Choosing operators to bound an ionization energy: the out-of-plane π electrons of the radical C=[C]C=NF with its C1–C2 bond stretched to 2.25 Å

The radical C₃H₃FN (SMILES C=[C]C=NF, with its heavy atoms numbered from the left), with its C1–C2 bond stretched from 1.28 to 2.25 Å. Bond lengths in Å: C2–C3 1.35; C3–N 1.31. We keep 5 electrons in 4 localized ROHF/6-31G orbitals of the doublet, and freeze the other 32. Filled in the mean field: 1 = p(F), 2 = π(C2–C3–N). Half filled: 3 = p(C2) − p(N). Empty: 4 = π*(C2–C3).

Let a_p and b_p remove an up and a down electron from orbital p, and E_pq = a_p†a_q + b_p†b_q. Then H = Σ h_pq E_pq + ½ Σ (pq|rs) (E_pq E_rs − δ_qr E_ps) is defined by these rounded integrals, with h_pq = h_qp and (pq|rs) = (qp|rs) = (rs|pq). Any others are set to zero. That can drop small repulsion integrals, apart from their mean field, which we add to h. With that and the rounding, this H is only a model of the active space. Energies are in millihartree.
h11 = −2346, h22 = −1725, h33 = −1727, h44 = −1302, h12 = −61, h13 = −43, h23 = 179, h24 = 68, h34 = 97
(11|11) = 866, (11|22) = 232, (11|33) = 341, (11|44) = 225, (22|22) = 431, (22|33) = 352, (22|44) = 440, (33|33) = 522, (33|44) = 349, (44|44) = 477
(12|12) = 3, (13|13) = 35, (14|14) = 4, (23|23) = 83, (24|24) = 113, (34|34) = 79
(11|12) = 2, (11|13) = 114, (11|14) = −25, (11|23) = −53, (11|24) = 2, (11|34) = −53, (22|12) = −5, (22|13) = −24, (22|14) = 7, (22|23) = 20, (22|24) = −46, (22|34) = 10, (33|12) = 18, (33|13) = −39, (33|14) = 16, (33|23) = −98, (33|24) = 14, (33|34) = −88, (44|12) = −9, (44|13) = −23, (44|14) = 4, (44|23) = 40, (44|24) = −25, (44|34) = 33
(12|13) = −5, (12|14) = 2, (12|23) = −14, (12|34) = −12, (13|14) = −10, (13|23) = 12, (13|34) = 10, (14|23) = −11, (14|24) = −9, (14|34) = −11, (23|24) = 21, (23|34) = 76, (24|34) = 38

Let E₁ be the lowest energy of this finite-basis H for 5 electrons with total spin 1/2 (sector 1), and E₂ that for 4 electrons with total spin 0 (sector 2), in the same orbitals. To bound E₂ − E₁ we need both energies from both sides. ⟨H⟩ is linear in the moments γ_pq = ⟨E_pq⟩ and Γ(pq|rs) = ⟨E_pq E_rs⟩ − δ_qr γ_ps, the spin-free one- and two-electron reduced density matrices (RDMs). As H is real, we can take the state to be real, with γ_pq = γ_qp and Γ(pq|rs) = Γ(rs|pq) = Γ(qp|sr). Minimizing ⟨H⟩ over all values of the moments that meet a chosen set of necessary conditions is a semidefinite program, and gives a lower bound (the variational 2-RDM method, or bootstrap).

Our operators are the excitations E_pq, the triplet excitations M_pq = √6 b_p†a_q, the singlet pairs S_pq = b_q a_p + b_p a_q, the triplet pairs T_pq = √6 a_q a_p, the hole pairs S† and T†, and c_p = √2 a_p and c†. The square roots only clear fractions. Averaging a state over all directions of its spin leaves γ and Γ unchanged, so we always do so, for trial states too. Then γ and Γ determine the averages of our operators' products. Normal ordering gives
⟨E_pq†E_rs⟩ = δ_pr γ_qs + Γ(qp|rs)
⟨M_pq†M_rs⟩ = 3δ_pr γ_qs − Γ(qp|rs) − 2Γ(qs|rp)
⟨S_pq†S_rs⟩ = Γ(pr|qs) + Γ(ps|qr)
⟨T_pq†T_rs⟩ = Γ(pr|qs) − Γ(ps|qr)
For holes, add 2δ_pq w_rs + 2δ_rs w_pq − δ_ps w_rq − δ_rq w_ps to each Γ(pq|rs), where w = δ − γ.

The N-representability conditions that we impose are:
- Sum rules, two for the number of electrons and one for the total spin: in sector 1, Σ γ_pp = 5, Σ_r Γ(pq|rr) = 4γ_pq and Σ Γ(pq|qp) = −4, and in sector 2, Σ γ_pp = 4, Σ_r Γ(pq|rr) = 3γ_pq and Σ_r Γ(pr|rq) = 0.
- Box bounds: 0 ≤ γ_pp ≤ 2, 0 ≤ Γ(pp|qq) ≤ 4, and any other γ is within ±1 and Γ within ±2.
- ⟨A†A⟩ ≥ 0 for each single operator A above.
- The square O†O has ⟨O†O⟩ ≥ 0 for every real combination O of the operators in a chosen basis, so that their moment matrix ⟨A†B⟩ is positive semidefinite. It has a block for each type of operator, and the constant 1 counts as type E. Complete blocks give the P (S, T), Q (S†, T†) and G (E, M) conditions.

This H is small enough to diagonalize, so we do that first. To make a trial state for each sector, we take the main kets of its exact lowest state, and optimize and round their amplitudes. Each trial state, which we don't normalize, gives an upper bound. In its kets, pq creates the singlet pair a_p†b_q† + a_q†b_p†, pp creates a_p†b_p†, and a lone p creates a_p†.
ψ₁ = 100|11 22 3⟩ − 22|11 23 4⟩ − 15|11 44 3⟩ + 11|11 22 4⟩ − 10|11 24 3⟩ + 10|11 33 2⟩ + 4|11 44 2⟩ + 2|11 33 4⟩ − |12 44 3⟩ − |14 33 2⟩ − |22 33 1⟩ − |22 44 1⟩
Its energy is U₁ ≈ −6426.712, and its correlation energy, counted from its first ket, is 45. The orbitals hold 2.00, 1.88, 1.00 and 0.12 electrons.

ψ₂ = 500|11 22⟩ − 177|11 23⟩ − 77|11 33⟩ − 41|11 44⟩ − 26|13 22⟩ + 17|11 34⟩ − 17|22 33⟩ − 9|12 33⟩ + 9|14 23⟩ + 6|13 44⟩ − 6|14 33⟩ − 4|12 44⟩ + 4|13 24⟩ + 3|14 22⟩ + 3|22 34⟩ + 3|33 44⟩
Its energy is U₂ ≈ −6018.550, and its correlation energy, counted from the determinant of its most occupied natural orbitals, is 40. The orbitals hold 1.99, 1.75, 0.24 and 0.01 electrons, each rounded separately. We also solve each sector with complete blocks beforehand, and use those bounds and the exact energies to decide when to stop.

Each sector's gap is its U minus its lower bound, a gain is a rise of that bound, and the window on E₂ − E₁ is the sum of the two gaps. We use one basis for both sectors. We start with the operators that act only within orbitals {2, 4}:
Block E: 1, E22, E24, E42, E44
Block M: M22, M24, M42, M44
Block S: S22, S24, S44
Block S†: S22†, S24†, S44†
Block T: T24
Block T†: T24†
Block c: c2, c4
Block c†: c2†, c4†
The bounds are then −11619 and −10990.

At each step we look for single operators or groups of up to three that would rule out either sector's minimizer, and shortlist them by cheap estimates that use the trial states. We try each candidate by solving both sectors again, and keep the one that narrows the window most per operator. Those that we show or work through are picked afterwards: the winner, the best for each sector alone, and a sample that favours the better ones. We give each with the lowest eigenvalue that its block would have at each sector's minimizer. It can gain only where that is negative. Choices are made before rounding, and ties or very near ties are broken arbitrarily. Gains, losses and computed bounds follow from the rounded gaps, so a very small gain or loss shows as zero. Moments, matrix entries, weights and other diagnostics are each rounded from unrounded values, so they can disagree in the last digits, or show as zero when small. Numbers are computed in floating point unless they are called proved. Proved bounds are rounded outwards, and their differences come from the printed numbers. By the minimizer we mean the optimal moments, taken near their analytic centre if they aren't unique.

The dual solution is a certificate: it writes ⟨H⟩ as the bound plus nonnegative terms, such as weighted squares. A term's slack is its value in ψ, so the slacks add up to the gap and show where the bound, or ψ, falls short. In a tight certificate, an operator's square can therefore have a large weight only if the operator nearly annihilates ψ. A certificate's split into squares isn't unique, so squares that we quote in different places can come from different splits.

Step 1. The gaps are 5192 and 4971. We try 23 candidates, and show 6.
The minimizer in sector 2 has Γ(23|42) = −2 (0.00 in ψ₂; coefficient 42 in ⟨H⟩, counting every term with this moment), Γ(22|34) = −2 (0.00 in ψ₂; coefficient 20 in ⟨H⟩), γ22 = 1.97, γ44 = 0.03, Γ(22|22) = 1.97, Γ(33|44) = 0 and Γ(34|43) = 0. For O = M22 − M34,
⟨O†O⟩ = [3γ22 − 3Γ(22|22)] + [3γ44 − 2Γ(33|44) − Γ(34|43)] + 2[Γ(22|34) + 2Γ(23|42)] = 0.00 + 0.09 − 12.00 = −11.91, against 0.6 in ψ₂.
add | eigenvalue in sector 1 | in sector 2 | gain in sector 1 | in sector 2
E23, E34 | −6.4 | −6.6 | 2015 | 2145
E34 | −3.6 | −3.6 | 881 | 931
E43 | −3.2 | −4.1 | 706 | 950
M12 | −9.0 | −6.4 | 149 | 90
M14 | −10 | −5.8 | 172 | 111
M34 | −11 | −11 | 937 | 1185
We keep M34, which moves an electron from π*(C2–C3) to p(C2) − p(N) and flips its spin. Since M34 takes an electron from the nearly empty π*(C2–C3), it nearly annihilates ψ₂, and its square averages to only 0.033 there. The new certificate in sector 2 has M34 in the square of M34 − 0.64 M24 − 0.55 M44 − 0.17 M42 + …, with weight 73, and its cross terms with M34 supply all of the coefficient 76 of Γ(24|34) in ⟨H⟩.

Step 2. The gaps are 4255 and 3786. We try 26 candidates, and show 9.
The minimizer in sector 1 has Γ(12|23) = 2 (−0.01 in ψ₁; coefficient −28 in ⟨H⟩), Γ(13|22) = 2 (0.02 in ψ₁; coefficient −48 in ⟨H⟩), γ22 = 1.79, γ33 = 1, Γ(11|33) = 2, Γ(13|31) = −1 and Γ(22|22) = 1.79. For O = M13 + M22,
⟨O†O⟩ = [3γ33 − 2Γ(11|33) − Γ(13|31)] + [3γ22 − 3Γ(22|22)] − 2[2Γ(12|23) + Γ(13|22)] = 0.00 + 0.00 − 12.00 = −12.00, against 0.2 in ψ₁.
add | eigenvalue 1 | eigenvalue 2 | gain 1 | gain 2
E23 | −2.5 | −3.2 | 547 | 531
E32 | −2.3 | −1.9 | 366 | 169
M11, M13, M23 | −21 | −14 | 1954 | 2008
M12 | −9.4 | −6.9 | 148 | 90
M13 | −12 | −11 | 234 | 321
M23 | −11 | −8.1 | 831 | 695
M43 | −4.8 | −6.7 | 243 | 309
S13, S33, S34 | −13 | −12 | 1415 | 1170
S33† | −6.8 | −5.1 | 599 | 528
We keep M23, which moves an electron from p(C2) − p(N) to π(C2–C3–N) and flips its spin. Since M23 puts an electron into the nearly full π(C2–C3–N), it nearly annihilates ψ₁, and its square averages to only 0.12 there. The new certificate in sector 1 has M23 in the square of M23 − 0.46 M24 − 0.38 M22 − 0.33 M34 + …, with weight 76, and its cross terms with M23 supply all of the coefficient 152 of Γ(23|43) in ⟨H⟩.

Step 3. The gaps are 3424 and 3091. We try 25 candidates, and show 9.
The minimizer in sector 1 has Γ(11|13) = −2 (0.01 in ψ₁; coefficient 228 in ⟨H⟩) and Γ(11|14) = 2 (0.00 in ψ₁; coefficient −50 in ⟨H⟩). For A = M11, B = M13 and C = M14,
⟨A†A⟩ = 3γ11 − 3Γ(11|11) = 0
⟨A†B⟩ = 3γ13 − 3Γ(11|13) = 9, ⟨B†B⟩ = 3γ33 − 2Γ(11|33) − Γ(13|31) = 0
⟨A†C⟩ = 3γ14 − 3Γ(11|14) = −9, ⟨B†C⟩ = 3γ34 − 2Γ(11|34) − Γ(13|41) = −2.39, ⟨C†C⟩ = 3γ44 − 2Γ(11|44) − Γ(14|41) = 0
So O = A − 0.6B + 0.6C has ⟨O†O⟩ = −20, against less than 0.1 in ψ₁.
add | eigenvalue 1 | eigenvalue 2 | gain 1 | gain 2
E13 | −1.9 | −1.6 | 244 | 193
E21, E23, E43 | −5.4 | −7.0 | 710 | 681
E23 | −1.1 | −2.0 | 153 | 227
E41 | −4.2 | −2.3 | 122 | 61
M11, M13, M14 | −21 | −17 | 1491 | 1700
M13 | −13 | −12 | 331 | 354
M33 | −10 | −11 | 415 | 448
S11, S13, S33 | −12 | −12 | 973 | 1115
S13, S33, S34 | −12 | −11 | 1030 | 889
We keep M11, M13 and M14. The new certificate in sector 2 has M11 in the square of M11 + 0.8 M22 + 0.78 M44 − 0.53 M13 + …, with weight 96.

Step 4. The gaps are 1933 and 1391. We try 25 candidates, and show 6.
Sector 2. Terms with most slack, taking at most one from each block: 79(2 + Γ(34|34)) has 160; 83(2 + Γ(23|23)) has 146; the square of S22 + 0.89 S44 + 0.21 S24 with weight 49 has 131.
The minimizer in sector 2 has Γ(13|23) = −2 (0.03 in ψ₂; coefficient 24 in ⟨H⟩) and Γ(23|23) = −2 (−0.24 in ψ₂; coefficient 83 in ⟨H⟩). For A = M32, B = M13 and C = M23,
⟨A†A⟩ = 3γ22 − 2Γ(22|33) − Γ(23|32) = 1.92
⟨A†B⟩ = −3Γ(13|23) = 6, ⟨B†B⟩ = 3γ33 − 2Γ(11|33) − Γ(13|31) = 1.60
⟨A†C⟩ = −3Γ(23|23) = 6, ⟨B†C⟩ = −2Γ(12|33) − Γ(13|32) = −0.42, ⟨C†C⟩ = 3γ33 − 2Γ(22|33) − Γ(23|32) = 1.86
So O = A − 0.7B − 0.7C has ⟨O†O⟩ = −14, against 3.8 in ψ₂.
add | eigenvalue 1 | eigenvalue 2 | gain 1 | gain 2
M31 | −10 | −10 | 199 | 225
M32 | −9.1 | −9.0 | 274 | 506
M33 | −14 | 0 | 547 | 0
S13 | −5.2 | −5.4 | 113 | 121
S13†, S33† | −10 | −8.9 | 637 | 501
S23† | −1.3 | −1.2 | 104 | 64
We keep M32, which moves an electron from π(C2–C3–N) to p(C2) − p(N) and flips its spin. To see why M22 and M32 go together, note that M22|11 23⟩ = −M32|11 22⟩. These kets have amplitudes −177 and 500 in ψ₂, so they cancel in M22 − 0.35 M32. Its square averages to 0.0033 in ψ₂, against 0.59 for M22 alone. The new certificate in sector 2 has M32 in the square of M22 + 0.87 M44 − 0.66 M32 + 0.42 M23 + …, with weight 50, and its cross terms with M32 supply all of the coefficient 83 of Γ(23|23) in ⟨H⟩.

Step 5. The gaps are 1659 and 885. We try 26 candidates, and show 8.
Sector 2. Slack in each block or other part of the certificate, leaving out any that rounds to zero: box bounds 701, single operators 1, E 50, M 105, S 28.
Sector 2. Terms with most slack: 79(2 + Γ(34|34)) has 160; 96(1 − γ12) has 98.
The minimizer in sector 1 has Γ(12|22) = 2 (0.00 in ψ₁; coefficient −10 in ⟨H⟩), γ22 = 1.00 (1.88 in ψ₁), Γ(11|22) = 1.98, Γ(12|21) = −0.99 and Γ(22|22) = 0.99. For O = M12 + M22,
⟨O†O⟩ = [3γ22 − 2Γ(11|22) − Γ(12|21)] + [3γ22 − 3Γ(22|22)] − 6Γ(12|22) = 0.03 + 0.03 − 12.00 = −11.94, against 0.2 in ψ₁.
add | eigenvalue 1 | eigenvalue 2 | gain 1 | gain 2
E13, E14, E31 | −5.4 | −4.7 | 260 | 183
M12 | −10 | −10 | 210 | 277
M12, M31, M41 | −19 | −17 | 532 | 514
M31 | −9.1 | −8.5 | 205 | 232
M33 | −14 | 0 | 721 | 0
M41 | −9.3 | −10 | 158 | 130
S33 | −3.5 | −3.2 | 285 | 177
S34 | −1.5 | −0.80 | 147 | 37
We keep M33, which flips the spin in p(C2) − p(N). Note that M24|11 23 4⟩ = −M33|11 22 3⟩. These kets have amplitudes −22 and 100 in ψ₁, so they cancel in M24 − 0.22 M33. Its square averages to 0.10 in ψ₁, against 0.26 for M24 alone. The new certificate in sector 1 has M33 in the square of M24 − 0.55 M33 − 0.49 M23 + 0.13 M32 + …, with weight 81, and its cross terms with M33 supply −95 of the coefficient −196 of Γ(23|33) in ⟨H⟩.

Step 6. The gaps are 938 and 885. We try 24 candidates, and show 8.
The minimizer in sector 1 has Γ(12|22) = 2 (0.00 in ψ₁; coefficient −10 in ⟨H⟩). For A = M12 and B = M22,
⟨A†A⟩ = 3γ22 − 2Γ(11|22) − Γ(12|21) = 0
⟨A†B⟩ = −3Γ(12|22) = −6, ⟨B†B⟩ = 3γ22 − 3Γ(22|22) = 0.12
So O = A + B has ⟨O†O⟩ = −12, against 0.2 in ψ₁.
add | eigenvalue 1 | eigenvalue 2 | gain 1 | gain 2
E13, E14, E31 | −5.2 | −4.7 | 180 | 183
E13, E31 | −3.9 | −3.7 | 116 | 129
M12 | −11 | −11 | 334 | 277
M12, M31, M41 | −16 | −17 | 536 | 514
M31 | −8.4 | −9.1 | 210 | 232
S12 | −2.4 | −3.1 | 40 | 33
S11† | −6.8 | −6.9 | 22 | 22
c1† | −0.71 | −0.47 | 81 | 5
We keep M12, which moves an electron from π(C2–C3–N) to p(F) and flips its spin.

Step 7. The gaps are 604 and 608. We try 24 candidates, and show 9.
Sector 2. The off-diagonal moments that lower the minimizer's energy most, relative to ψ₂, are Γ(11|13) = −1.58 (−0.09 in ψ₂; coefficient 228 in ⟨H⟩), Γ(34|34) = −2 (0.02 in ψ₂; coefficient 79 in ⟨H⟩), Γ(11|34) = 1.25 (−0.02 in ψ₂; coefficient −106 in ⟨H⟩) and γ12 = 0.86 (−0.02 in ψ₂; coefficient −122 in ⟨H⟩).
The minimizer in sector 1 has Γ(34|34) = −2 (0.01 in ψ₁; coefficient 79 in ⟨H⟩) and Γ(14|34) = 2 (0.01 in ψ₁; coefficient −22 in ⟨H⟩). For A = M43, B = M14 and C = M34,
⟨A†A⟩ = 3γ33 − 2Γ(33|44) − Γ(34|43) = 2.23
⟨A†B⟩ = −3Γ(14|34) = −6, ⟨B†B⟩ = 3γ44 − 2Γ(11|44) − Γ(14|41) = 0.13
⟨A†C⟩ = −3Γ(34|34) = 6, ⟨B†C⟩ = −2Γ(13|44) − Γ(14|43) = −0.10, ⟨C†C⟩ = 3γ44 − 2Γ(33|44) − Γ(34|43) = 0.67
So O = A + 0.8B − 0.8C has ⟨O†O⟩ = −16, against 2.9 in ψ₁.
add | eigenvalue 1 | eigenvalue 2 | gain 1 | gain 2
E11, E13, E21 | −1.7 | −3.5 | 39 | 136
E11, E13, E31 | −1.8 | −3.4 | 86 | 168
E13, E31 | −1.8 | −2.0 | 63 | 90
M21 | −10 | −11 | 67 | 147
M21, M31, M41 | −17 | −18 | 232 | 311
M43 | −9.2 | −9.0 | 270 | 278
S34 | −0.31 | −0.56 | 10 | 39
S11† | −6.7 | −6.9 | 22 | 22
T13† | −2.9 | −2.3 | 19 | 15
We keep M43, which moves an electron from p(C2) − p(N) to π*(C2–C3) and flips its spin. Note that M43|11 23⟩ = M42|11 22⟩. These kets have amplitudes −177 and 500 in ψ₂, so they cancel in M43 + 0.35 M42. Its square averages to 0.38 in ψ₂, against 0.71 for M43 alone. The new certificate in sector 2 has M43 in the square of M33 + 0.94 M23 − 0.87 M34 + 0.66 M43 + …, with weight 23, and its cross terms with M43 supply all of the coefficient 79 of Γ(34|34) in ⟨H⟩.

Step 8. The gaps are 334 and 330. We try 26 candidates, and show 6.
Sector 2. Slack by part: box bounds 183, single operators 44, E 26, M 63, S 12, S† 2.
Sector 2. Off the diagonal, the energy is lowered most by Γ(11|13) = −1.36 (−0.09 in ψ₂; coefficient 228 in ⟨H⟩), Γ(11|23) = 0.31 (−0.93 in ψ₂; coefficient −106 in ⟨H⟩) and Γ(23|34) = −0.74 (−0.02 in ψ₂; coefficient 152 in ⟨H⟩).
The minimizer in sector 2 has Γ(14|14) = −2 (0.00 in ψ₂; coefficient 4 in ⟨H⟩), γ11 = 1, γ44 = 0.44, Γ(11|44) = 0.45 and Γ(14|41) = 0.28. For O = M14 − 0.9 M41,
⟨O†O⟩ = [3γ44 − 2Γ(11|44) − Γ(14|41)] + 0.81[3γ11 − 2Γ(11|44) − Γ(14|41)] + 5.4Γ(14|14) = 0.14 + 1.47 − 10.80 = −9.19, against 4.8 in ψ₂.
add | eigenvalue 1 | eigenvalue 2 | gain 1 | gain 2
E12 | −0.029 | −0.29 | 2 | 27
E14, E31 | −1.6 | −1.3 | 38 | 55
M31 | −8.9 | −9.3 | 126 | 151
M41 | −8.5 | −9.0 | 58 | 55
S12† | −0.0028 | −1.3 | 0 | 25
S33† | −1.3 | −0.77 | 75 | 15
We keep M31, which moves an electron from p(F) to p(C2) − p(N) and flips its spin. The new certificate in sector 2 has M31 in the square of M22 + 0.76 M31 + 0.62 M33 − 0.33 M13 + …, with weight 23, and its cross terms with M31 supply all of the coefficient 35 of Γ(13|13) in ⟨H⟩.

Step 9. The gaps are 208.2 and 179.1. We try 21 candidates, and show 9.
The minimizer in sector 1 has γ44 = 0.61 (0.12 in ψ₁) and Γ(22|22) = 1.25 (1.81 in ψ₁). For A = S22†, B = S34† and C = S44†,
⟨A†A⟩ = 4 − 4γ22 + 2Γ(22|22) = 0.85
⟨A†B⟩ = 2Γ(23|24) = −0.34, ⟨B†B⟩ = 2 − γ33 − γ44 + Γ(33|44) + Γ(34|43) = 0.24
⟨A†C⟩ = 2Γ(24|24) = −1.31, ⟨B†C⟩ = −2γ34 + 2Γ(34|44) = −0.33, ⟨C†C⟩ = 4 − 4γ44 + 2Γ(44|44) = 2.58
So O = A + B + 0.6C has ⟨O†O⟩ = −0.63, against 1.4 in ψ₁.
add | eigenvalue 1 | eigenvalue 2 | gain 1 | gain 2
M21 | −7.7 | −8.3 | 14.4 | 42.9
M41 | −6.7 | −6.9 | 16.5 | 17.2
S11 | −5.6 | −6.3 | 20.1 | 20.6
S23 | −0.13 | −0.52 | 3.3 | 19.7
S34 | −0.23 | −0.11 | 7.4 | 4.6
S13† | −0.22 | −0.053 | 2.2 | 0.5
S33† | −1.2 | −0.55 | 66.6 | 14.3
S34† | −0.33 | −0.000015 | 6.2 | 0.0
T34 | −0.48 | −0.57 | 3.6 | 4.9
We keep S33†, which puts a singlet pair into p(C2) − p(N). The new certificate in sector 1 has S33† in the square of S33† + 0.75 S24† + 0.55 S22† + 0.39 S44†, with weight 51, and its cross terms with S33† supply all of the coefficient 152 of Γ(23|43) in ⟨H⟩.

Step 10. The gaps are 141.6 and 164.8. We try 22 candidates, and show 10.
Sector 1. Slack by part: box bounds 22, single operators 2, E 2, M 95, S 1, S† 20.
Sector 2. Slack by part: box bounds 22, single operators 1, E 28, M 99, S† 15.
Sector 2. Terms with most slack: the square of M22 + 0.72 M33 + 0.56 M31 − 0.48 M32 + … with weight 35 has 76; the square of E22 + 0.93 E44 − 0.21 E24 − 1.74 + … with weight 126 has 28.
The minimizer in sector 2 has Γ(24|24) = −0.44 (−0.13 in ψ₂; coefficient 113 in ⟨H⟩) and Γ(34|34) = −0.21 (0.02 in ψ₂; coefficient 79 in ⟨H⟩). For A = S44, B = S24, C = S33 and D = S22,
⟨A†A⟩ = 2Γ(44|44) = 0.56
⟨A†B⟩ = 2Γ(24|44) = −0.08, ⟨B†B⟩ = Γ(22|44) + Γ(24|42) = 0.01
⟨A†C⟩ = 2Γ(34|34) = −0.43, ⟨B†C⟩ = 2Γ(23|43) = −0.27, ⟨C†C⟩ = 2Γ(33|33) = 1.30
⟨A†D⟩ = 2Γ(24|24) = −0.87, ⟨B†D⟩ = 2Γ(22|24) = 0.14, ⟨C†D⟩ = 2Γ(23|23) = −0.47, ⟨D†D⟩ = 2Γ(22|22) = 2.07
So O = A + 0.9B + 0.6C + 0.5D has ⟨O†O⟩ = −0.42, against 0.33 in ψ₂.
add | eigenvalue 1 | eigenvalue 2 | gain 1 | gain 2
E11 | −0.092 | −0.33 | 3.6 | 29.8
E14, E21 | −1.8 | −1.5 | 13.0 | 10.9
E23 | −0.15 | −0.30 | 21.5 | 36.1
E34 | −0.22 | −0.22 | 7.7 | 6.1
M41 | −6.4 | −6.8 | 16.1 | 16.5
S12 | −0.015 | −0.083 | 0.4 | 6.0
S23 | −0.035 | −0.39 | 0.8 | 10.5
S33 | −0.23 | −0.17 | 7.5 | 11.5
S11† | −6.8 | −6.8 | 39.4 | 63.8
S23† | −0.34 | −0.10 | 7.4 | 1.9
We keep S11†, which puts a singlet pair into p(F). The new certificate in sector 2 has S11† in the square of S11† + 0.17 S33† + 0.006 S44† + …, with weight 169, and its cross terms with S11† supply all of the coefficient 4 of Γ(14|14) in ⟨H⟩.

Step 11. The gaps are 102.2 and 101.0. We try 25 candidates, and show 8.
Sector 1. Terms with most slack: the square of M24 − 0.54 M33 + 0.4 M22 − 0.38 M23 + … with weight 70 has 52; the square of S33† + 0.56 S24† + 0.52 S22† + 0.35 S44† + … with weight 60 has 18.
The minimizer in sector 1 has Γ(23|33) = 0.21 (−0.10 in ψ₁; coefficient −196 in ⟨H⟩), γ22 = 1.73, γ23 = −0.16, γ33 = 1.02, Γ(22|33) = 1.74, Γ(23|32) = −0.70 and Γ(33|33) = 0.17. For O = S23† − S33†,
⟨O†O⟩ = [2 − γ22 − γ33 + Γ(22|33) + Γ(23|32)] + [4 − 4γ33 + 2Γ(33|33)] − 2[2Γ(23|33) − 2γ23] = 0.29 + 0.26 − 1.48 = −0.93, against 0.019 in ψ₁.
add | eigenvalue 1 | eigenvalue 2 | gain 1 | gain 2
E12 | −0.031 | −0.082 | 1.4 | 6.5
E23 | −0.12 | −0.27 | 16.0 | 29.3
E23, E32 | −0.16 | −0.47 | 16.1 | 29.5
E34 | −0.14 | −0.31 | 1.2 | 5.0
S12†, S13† | −0.41 | −1.0 | 16.4 | 65.4
S13† | −0.36 | −0.59 | 14.9 | 54.5
S23† | −0.49 | −0.33 | 14.8 | 3.9
T12† | −0.22 | 0.49 | 0.9 | 0.0
We keep S13†, which puts a singlet pair into p(F) and p(C2) − p(N). The new certificate in sector 2 has S13† in the square of S11† + 0.48 S13† − 0.09 S22† − 0.021 S44† + …, with weight 184, and its cross terms with S13† supply −7.5 of the coefficient −22 of Γ(14|34) in ⟨H⟩.

Step 12. The gaps are 87.3 and 46.5. We try 24 candidates, and show 10.
The minimizer in sector 1 has Γ(23|33) = 0.21 (−0.10 in ψ₁; coefficient −196 in ⟨H⟩), γ22 = 1.73, γ23 = −0.20, γ33 = 0.94, Γ(22|33) = 1.61, Γ(23|32) = −0.65 and Γ(33|33) = 0.05. For O = S23† − S33†,
⟨O†O⟩ = [2 − γ22 − γ33 + Γ(22|33) + Γ(23|32)] + [4 − 4γ33 + 2Γ(33|33)] − 2[2Γ(23|33) − 2γ23] = 0.29 + 0.34 − 1.64 = −1.01, against 0.02 in ψ₁.
add | eigenvalue 1 | eigenvalue 2 | gain 1 | gain 2
E11 | 0.0004 | −0.11 | 0.0 | 2.7
E11, E23 | −0.13 | −0.17 | 13.6 | 8.6
E12 | −0.017 | −0.10 | 1.0 | 3.2
E13, E23, E33 | −0.33 | −0.38 | 16.4 | 15.1
E23, E33, E43 | −0.38 | −0.28 | 21.8 | 13.2
E32, E34 | −0.32 | −0.049 | 23.8 | 1.9
E34 | −0.064 | −0.013 | 0.4 | 1.0
S33 | −0.54 | −0.44 | 19.3 | 12.5
S12† | −0.047 | −0.48 | 1.5 | 10.9
S23† | −0.54 | −0.54 | 22.1 | 11.9
We keep S23†, which puts a singlet pair into π(C2–C3–N) and p(C2) − p(N).

Step 13. The gaps are 65.2 and 34.6. We try 27 candidates, and show 8.
Sector 1. Terms with most slack: the square of M24 + 0.4 M44 − 0.38 M33 + 0.29 M22 + … with weight 97 has 35.
The minimizer in sector 1 has Γ(34|34) = −0.31 (0.01 in ψ₁; coefficient 79 in ⟨H⟩), Γ(33|33) = 0 and Γ(44|44) = 0.21. For O = S33 + 0.7 S44,
⟨O†O⟩ = 2Γ(33|33) + 0.98Γ(44|44) + 2.8Γ(34|34) = 0.00 + 0.21 − 0.87 = −0.66, against 0.10 in ψ₁.
add | eigenvalue 1 | eigenvalue 2 | gain 1 | gain 2
E11 | 0.0010 | −0.042 | 0.0 | 0.4
E12, E32, E34 | −0.19 | −0.19 | 24.0 | 4.3
E32, E34 | −0.19 | 0.0028 | 23.1 | 0.0
E33, E34 | −0.20 | −0.0093 | 10.4 | 0.5
E33, E34, E43 | −0.32 | −0.074 | 17.6 | 1.8
S33 | −0.51 | −0.44 | 22.3 | 16.8
S12† | −0.037 | −0.11 | 0.5 | 2.2
T34† | −0.030 | 0.45 | 0.4 | 0.0
We keep S33, which takes a singlet pair from p(C2) − p(N).

Step 14. The gaps are 42.9 and 17.84. We try 29 candidates, and show 9.
The minimizer in sector 1 has Γ(11|22) = 3.473 (3.77 in ψ₁), Γ(13|23) = −0.046 (0.00 in ψ₁; coefficient 24 in ⟨H⟩), γ11 = 1.984, γ22 = 1.743, γ33 = 1.000, Γ(12|21) = −1.743 and Γ(33|33) = 0.039. For O = S12† + 0.7 S33†,
⟨O†O⟩ = [2 − γ11 − γ22 + Γ(11|22) + Γ(12|21)] + 0.49[4 − 4γ33 + 2Γ(33|33)] + 2.8Γ(13|23) = 0.003 + 0.038 − 0.129 = −0.088, against 0.022 in ψ₁.
add | eigenvalue 1 | eigenvalue 2 | gain 1 | gain 2
E11 | 0.0019 | −0.089 | 0.0 | 2.57
E34 | −0.024 | −0.0057 | 1.8 | 0.01
M21 | −0.032 | −0.22 | 0.4 | 3.04
S23 | −0.0018 | −0.095 | 0.1 | 3.53
S23, S34 | −0.33 | −0.12 | 24.2 | 4.33
S34 | −0.18 | −0.014 | 5.9 | 0.36
S12† | −0.10 | −0.051 | 1.5 | 1.24
S14† | −0.028 | −0.076 | 0.7 | 3.71
S34† | −0.30 | −0.12 | 14.9 | 3.40
We keep S34†, which puts a singlet pair into p(C2) − p(N) and π*(C2–C3). Note that S23†|11 23 4⟩ = 2 S34†|11 22 3⟩ and S23†|11 24 3⟩ = −S34†|11 22 3⟩. In ψ₁, |11 23 4⟩, |11 24 3⟩ and |11 22 3⟩ have amplitudes −22, −10 and 100, so they cancel in S23† + 0.34 S34†. Its square averages to 0.0070 in ψ₁, against 0.12 for S23† alone. The new certificate in sector 1 has S34† in the square of S23† + 0.52 S34† + 0.35 S22† − 0.18 S33† + …, with weight 75, and its cross terms with S34† supply 78 of the coefficient 152 of Γ(23|34) in ⟨H⟩.

Step 15. The gaps are 27.97 and 14.44. We try 29 candidates, and show 10.
The minimizer in sector 1 has Γ(33|34) = 0.12 (0.03 in ψ₁; coefficient −176 in ⟨H⟩), Γ(34|43) = −0.18 (0.01 in ψ₁; coefficient 79 in ⟨H⟩), Γ(33|33) = 0.01 and Γ(33|44) = 0.19. For O = S33 − S34,
⟨O†O⟩ = 2Γ(33|33) + [Γ(33|44) + Γ(34|43)] − 4Γ(33|34) = 0.02 + 0.01 − 0.48 = −0.45, against 0.025 in ψ₁.
add | eigenvalue 1 | eigenvalue 2 | gain 1 | gain 2
E14, E23, E33 | −0.045 | −0.16 | 0.17 | 3.91
E14, E32, E34 | −0.24 | −0.16 | 18.62 | 3.79
E32, E34 | −0.20 | −0.0077 | 14.82 | 0.02
E33, E34 | −0.16 | −0.032 | 7.68 | 1.89
E34 | −0.062 | 0.0075 | 5.94 | 0.00
M41 | −0.027 | −0.035 | 1.39 | 0.81
S23 | −0.015 | −0.072 | 0.25 | 2.82
S34 | −0.25 | −0.000015 | 10.39 | 0.00
S12† | −0.082 | −0.029 | 1.71 | 0.45
S14† | −0.034 | −0.034 | 0.89 | 1.84
We keep S34, which takes a singlet pair from p(C2) − p(N) and π*(C2–C3).

Step 16. The gaps are 17.58 and 14.44. We try 28 candidates, and show 9.
Sector 1. Slack by part: single operators 0.1, M 10.6, S 3.7, S† 3.2.
Sector 1. Terms with most slack: the square of M24 + 0.33 M44 − 0.24 M33 − 0.19 M34 + … with weight 68 has 4.9; the square of S24 + 0.86 S34 + 0.57 S44 + 0.12 S22 + … with weight 54 has 3.1; the square of S24† − 0.62 S22† − 0.4 S11† − 0.32 S23† + … with weight 50 has 1.6.
Sector 2. Terms with most slack: the square of M24 − 0.88 M33 − 0.57 M13 − 0.48 M23 + … with weight 33 has 5.0; the square of S22† + 0.83 S23† − 0.62 S24† + 0.28 S13† + … with weight 35 has 1.8.
The minimizer in sector 2 has Γ(14|32) = 0.09 (−0.01 in ψ₂; coefficient −22 in ⟨H⟩) and γ14 = −0.07 (0.00 in ψ₂; coefficient 0 in ⟨H⟩). For A = E14, B = E23, C = E22 and D = 1,
⟨A†A⟩ = γ44 + Γ(14|41) = 0.08
⟨A†B⟩ = Γ(14|32) = 0.09, ⟨B†B⟩ = γ33 + Γ(23|32) = 0.43
⟨A†C⟩ = Γ(14|22) = 0.07, ⟨B†C⟩ = γ23 + Γ(22|23) = −0.98, ⟨C†C⟩ = γ22 + Γ(22|22) = 3.27
⟨A†D⟩ = γ14 = −0.071, ⟨B†D⟩ = γ23 = −0.44, ⟨C†D⟩ = γ22 = 1.73, ⟨D†D⟩ = 1
So O = A − 0.7B − 0.6C + 0.8D has ⟨O†O⟩ = −0.21, against 0.038 in ψ₂.
add | eigenvalue 1 | eigenvalue 2 | gain 1 | gain 2
E12, E32, E34 | −0.17 | −0.11 | 8.47 | 3.20
E14, E23 | −0.012 | −0.10 | 0.97 | 3.31
E23 | −0.0046 | −0.011 | 0.69 | 0.35
E32, E34 | −0.15 | −0.0074 | 7.31 | 0.03
M21 | −0.035 | −0.13 | 0.26 | 1.66
M41 | −0.031 | −0.035 | 1.15 | 0.83
S11 | −0.00024 | −0.011 | 0.02 | 0.57
S23 | −0.13 | −0.077 | 8.40 | 3.04
T14 | 0.075 | −0.049 | 0.00 | 0.56
We keep S23, which takes a singlet pair from π(C2–C3–N) and p(C2) − p(N). Note that S34|11 23 4⟩ = S23|11 22 3⟩ and S34|11 24 3⟩ = S23|11 22 3⟩. In ψ₁, |11 23 4⟩, |11 24 3⟩ and |11 22 3⟩ have amplitudes −22, −10 and 100, so they cancel in S34 + 0.32 S23. Its square averages to 0.0043 in ψ₁, against 0.11 for S34 alone. The new certificate in sector 1 has S23 in the square of S34 + 0.68 S44 + 0.37 S23 + 0.2 S24 + …, with weight 71, and its cross terms with S23 supply 53 of the coefficient 152 of Γ(23|34) in ⟨H⟩.

Step 17. The gaps are 9.18 and 11.40. We try 28 candidates, and show 9.
The minimizer in sector 2 has Γ(13|24) = −0.52 (−0.01 in ψ₂; coefficient 0 in ⟨H⟩), γ22 = 1.77, γ33 = 0.25, γ44 = 0.07, Γ(13|31) = −0.11, Γ(13|42) = −0.06, Γ(24|24) = −0.20 and Γ(24|42) = 0.00. For O = E13 + 0.8 E24 + 0.4 E42,
⟨O†O⟩ = [γ33 + Γ(13|31)] + 0.64[γ44 + Γ(24|42)] + 0.16[γ22 + Γ(24|42)] + 1.6Γ(13|42) + 0.8Γ(13|24) + 0.64Γ(24|24) = 0.140 + 0.045 + 0.283 − 0.096 − 0.416 − 0.128 = −0.172, against 0.21 in ψ₂.
add | eigenvalue 1 | eigenvalue 2 | gain 1 | gain 2
E11 | −0.017 | −0.052 | 0.56 | 2.46
E13 | −0.055 | −0.14 | 0.35 | 2.39
E14, E23 | −0.023 | −0.089 | 0.78 | 3.09
M21 | −0.043 | −0.13 | 0.28 | 2.11
S12 | −0.032 | −0.013 | 1.23 | 0.41
S12† | −0.14 | −0.027 | 1.98 | 0.62
T14 | 0.11 | −0.040 | 0.00 | 0.51
T12† | 0.040 | −0.073 | 0.00 | 0.43
T13†, T23† | −0.047 | −0.077 | 0.54 | 1.75
We keep E11, which counts the electrons in p(F). The new certificate in sector 2 has E11 in the square of E24 + 0.78 E11 − 0.2 E22 − 1.14 + …, with weight 35.

Step 18. The gaps are 8.62 and 8.94. We try 27 candidates, and show 7.
Sector 1. Off the diagonal, the energy is lowered most by Γ(24|24) = −0.34 (−0.27 in ψ₁; coefficient 113 in ⟨H⟩), Γ(11|23) = −0.21 (−0.27 in ψ₁; coefficient −106 in ⟨H⟩) and Γ(14|23) = 0.20 (0.02 in ψ₁; coefficient −22 in ⟨H⟩).
The minimizer in sector 2 has Γ(14|32) = 0.050 (−0.01 in ψ₂; coefficient −22 in ⟨H⟩), Γ(12|34) = −0.046 (0.01 in ψ₂; coefficient −24 in ⟨H⟩), Γ(11|33) = 0.38, Γ(13|31) = −0.14, Γ(22|44) = 0.002 and Γ(24|42) = 0.002. For O = T24 + 0.2 T13,
⟨O†O⟩ = [Γ(22|44) − Γ(24|42)] + 0.04[Γ(11|33) − Γ(13|31)] + 0.4[Γ(12|34) − Γ(14|32)] = 0.0000 + 0.0208 − 0.0384 = −0.0176, against 0.039 in ψ₂.
add | eigenvalue 1 | eigenvalue 2 | gain 1 | gain 2
E13 | −0.056 | −0.11 | 0.53 | 3.08
E14 | −0.014 | −0.035 | 0.41 | 0.56
E14, E23, E32 | −0.057 | −0.19 | 2.35 | 3.72
E41 | −0.0016 | −0.00092 | 0.15 | 0.08
S12† | −0.12 | −0.013 | 1.69 | 0.18
T13 | 0.13 | −0.018 | 0.00 | 0.40
T14, T23 | 0.056 | −0.10 | 0.00 | 1.43
We keep E13, which moves an electron from p(C2) − p(N) to p(F).

With 20 operators added, the gaps are 8.09 and 5.86. We stop here to keep the program small. Complete blocks would leave 1.922 and 0.412. This is what each of the earlier choices is now worth:
operators | loss in sector 1 if removed | in sector 2
M34 | 16.76 | 13.73
M23 | 39.5 | 76.8
M11, M13, M14 | 398 | 257.3
M32 | 1.98 | 4.33
M33 | 3.05 | 0.00
M12 | 103.1 | 61.9
M43 | 2.22 | 7.95
M31 | 5.38 | 1.32
S33† | 42.4 | 7.12
S11† | 33.4 | 36.3
S13† | 26.6 | 22.39
S23† | 27.2 | 6.94
S33 | 17.23 | 6.48
S34† | 10.23 | 1.39
S34 | 19.07 | 0.07
S23 | 9.26 | 3.54
E11 | 0.74 | 3.15

The sum-of-squares certificate for the conditions that we chose, rounded to rational numbers and verified in exact arithmetic, proves E₁ ≥ −6434.81. These are some of its main squares:
weight | operator | slack
105 | S34 + 0.33 S24 + 0.3 S44 + 0.28 S23 + … | 0.3
103 | S23† + 0.29 S34† − 0.28 S33† + 0.24 S22† + … | 0.3
60 | M24 − 0.35 M23 − 0.33 M34 − 0.25 M44 + … | 2.5
30 | S44 + 0.77 S33 − 0.57 S24 + 0.31 S23 + … | 0.2

The sum-of-squares certificate for the conditions that we chose, rounded to rational numbers and verified in exact arithmetic, proves E₂ ≥ −6024.42. These are some of its main squares:
weight | operator | slack
46 | M24 − 0.69 M33 − 0.59 M34 − 0.45 M23 + … | 0.8
38 | S22† − 0.7 S23† − 0.62 S13† + 0.45 S33† + … | 0.3
33 | M22 − 0.69 M23 + 0.58 M33 + 0.48 M34 + … | 0.2
33 | S44 + 0.79 S33 + 0.74 S23 + 0.46 S22 + … | 0.1

With the trial states, we have proved −6434.81 ≤ E₁ ≤ −6426.71 and −6024.42 ≤ E₂ ≤ −6018.55, and so 402.29 ≤ E₂ − E₁ ≤ 416.26. In particular, sector 1 is the lower. This holds for this rounded H, and is not a bound for the real molecule. Our earlier diagonalization gave E₂ − E₁ ≈ 408.38.